Limits on short-range order in an alloy on the two-layer bcc(110) film

The infinite two-layer bcc(110) film consists of the integer points (x, y, z) with z = 0 or 1 and x + y + z even, with metric R² = x² + 2y² + 2z². A fraction θ of the sites hold solute atoms (n = 1), and the rest host atoms (n = 0). Each symmetry class of pairs has a mean P = ⟨nᵢnⱼ⟩ and a Warren–Cowley parameter α = (P − θ²)/(θ − θ²).

class | R² | example | pairs per site
1 | 3 | (0,0,0) to (1,1,0), Δz = 0 | 2
1′ | 3 | (0,0,0) to (1,0,1), Δz = ±1 | 1
2 | 4 | (0,0,0) to (0,1,1), Δz = ±1 | 1
2′ | 4 | (0,0,0) to (2,0,0), Δz = 0 | 1

Bound α₂′ from both sides, over all arrangements with (θ, α₁, α₁′, α₂) = (1/4, −0.2, 0.05, −0.3), (1/3, −0.5, 0.4, −0.5) or (1/6, 0, −0.2, 0.7).

An inequality that holds in every state of a small cluster can be averaged over all the cluster's symmetry images. That makes it a linear constraint on the moments (θ, P₁, P₁′, P₂, P₂′) in any configuration, periodic or not. Below, a, b, c, … are the values on a cluster's sites, in order, and brackets give the classes of their pairs. Coexisting domains of periodic structures attain any weighted mean of their moments.

For (1/4, −0.2, 0.05, −0.3), P = (1 + 3α)/16.
Trivially P₁ ≥ 0, so α₁ ≥ −1/3. Let I be solute atoms only where 2x + z ≡ 1 mod 4 (4-site cell), with moments (1/4, 0, 0, 0, 1/4). Pure I attains it.
On the pair a (0,0,0), b (1,1,0) [in class 1], L₁ = ⟨b(1−a)⟩ = θ − P₁ ≥ 0.
P₁ = θ − L₁ ≤ 1/4, so α₁ ≤ 1. Let II be the pure host, with moments (0, 0, 0, 0, 0). Let III be the pure solute, with moments (1, 1, 1, 1, 1). The mixture (3/4) II + (1/4) III attains it.

Now fix α₁ = −0.2, so that P₁ = 1/40.
Trivially P₁′ ≥ 0, so α₁′ ≥ −1/3. Let IV be solute atoms only at (0,0,0), (−1,1,0), (2,2,0), (2,1,1), (−1,2,1), (0,3,1), with periods (3,3,0), (3,−3,0) (18-site cell), with moments (1/3, 1/9, 0, 1/9, 0). Let V be solute atoms only where x ≡ 0 mod 2 (4-site cell), with moments (1/2, 0, 0, 1/2, 1/2). The mixture (17/40) II + (9/40) IV + (7/20) V attains it.
On (0,0,0), (1,0,1) [in class 1′], L₂ = ⟨b(1−a)⟩ = θ − P₁′ ≥ 0.
P₁′ = θ − L₂ ≤ 1/4, so α₁′ ≤ 1. Let VI be solute atoms only where y ≡ 0 mod 2 (4-site cell), with moments (1/2, 0, 1/2, 0, 1/2). The mixture (21/40) II + (9/20) VI + (1/40) III attains it.

Now fix α₁′ = 0.05, so that P₁ = 1/40 and P₁′ = 23/320.
Trivially P₂ ≥ 0, so α₂ ≥ −1/3. Let VII be solute atoms only where x + 2y ≡ 0, 1 mod 4 (8-site cell), with moments (1/2, 1/4, 1/4, 0, 0). The mixture (31/160) II + (49/80) I + (3/32) VI + (1/10) VII attains it.
On the triangle a (0,0,0), b (1,1,0), c (1,0,1) [ab in class 1; ac in 1′; bc in 2], the integer N = a+b−c has ⟨N⟩ = θ and ⟨N²⟩ = 3θ + 2P₁ − 2P₁′ − 2P₂, so N(N−1) ≥ 0 gives L₃ = θ + P₁ − P₁′ − P₂ ≥ 0.
P₂ = θ + P₁ − P₁′ − L₃ ≤ 13/64, so α₂ ≤ 3/4. The mixture (21/40) II + (57/160) V + (3/32) VI + (1/40) III attains it.

Now fix α₂ = −0.3, so that P₁ = 1/40, P₁′ = 23/320 and P₂ = 1/160.
Trivially P₂′ ≥ 0, so α₂′ ≥ −1/3. Let VIII be solute atoms only where x + 2y ≡ 0 mod 4 (8-site cell), with moments (1/4, 0, 0, 0, 0). Let IX be solute atoms only where x ≡ 0 mod 3 (6-site cell), with moments (1/3, 0, 0, 1/3, 0). Let X be solute atoms only where x + z ≡ 0 mod 3 (6-site cell), with moments (1/3, 0, 1/6, 0, 0). The mixture (1/5) II + (2/5) VIII + (3/160) IX + (9/32) X + (1/10) VII attains it.
On (0,0,0), (2,0,0) [in class 2′], L₄ = ⟨b(1−a)⟩ = θ − P₂′ ≥ 0.
P₂′ = θ − L₄ ≤ 1/4, so α₂′ ≤ 1. Let XI be solute atoms only where z ≡ 1 mod 2 (2-site cell), with moments (1/2, 1/2, 0, 0, 1/2). The mixture (33/160) II + (47/80) I + (1/80) V + (23/160) VI + (1/20) XI attains it. These bounds on α₂′ span 100% of a lone pair's range, −1/3 to 1.

For (1/3, −0.5, 0.4, −0.5), P = (1 + 2α)/9, so P₁ = 0, P₁′ = 1/5 and P₂ = 0.
On (0,0,0), (2,0,0), (1,0,1) [ac, bc in 1′; ab in 2′], (a+b−c)(a+b−c−1) ≥ 0 gives L₅ = θ − 2P₁′ + P₂′ ≥ 0.
P₂′ = 2P₁′ + L₅ − θ ≥ 1/15, so α₂′ ≥ −1/5. The mixture (1/15) II + (4/5) X + (2/15) VI attains it.
P₂′ = θ − L₄ ≤ 1/3, so α₂′ ≤ 1. The mixture (1/15) II + (8/15) I + (2/5) VI attains it. These bounds on α₂′ span 80% of a lone pair's range, −1/2 to 1.

For (1/6, 0, −0.2, 0.7), P = (1 + 5α)/36, so P₁ = 1/36, P₁′ = 0 and P₂ = 1/8.
On the tetrahedron a (0,0,0), b (2,0,0), c (1,1,0), d (1,0,1) [ac, bc in 1; ad, bd in 1′; cd in 2; ab in 2′], N = a+b−c+d has ⟨N⟩ = 2θ and ⟨N²⟩ = 4θ − 4P₁ + 4P₁′ − 2P₂ + 2P₂′, so N(N−1) ≥ 0 gives L₆ = θ − 2P₁ + 2P₁′ − P₂ + P₂′ ≥ 0.
P₂′ = 2P₁ + P₂ + L₆ − θ − 2P₁′ ≥ 1/72, so α₂′ ≥ −1/10. The mixture (37/72) II + (1/3) IX + (1/8) IV + (1/36) XI attains it.
P₂′ = θ − L₄ ≤ 1/6, so α₂′ ≤ 1. The mixture (23/36) II + (1/18) I + (1/4) V + (1/18) XI attains it. These bounds on α₂′ span 92% of a lone pair's range, −1/5 to 1.

The searches whose results were kept took 0.02 s, with candidate clusters and inequalities already listed.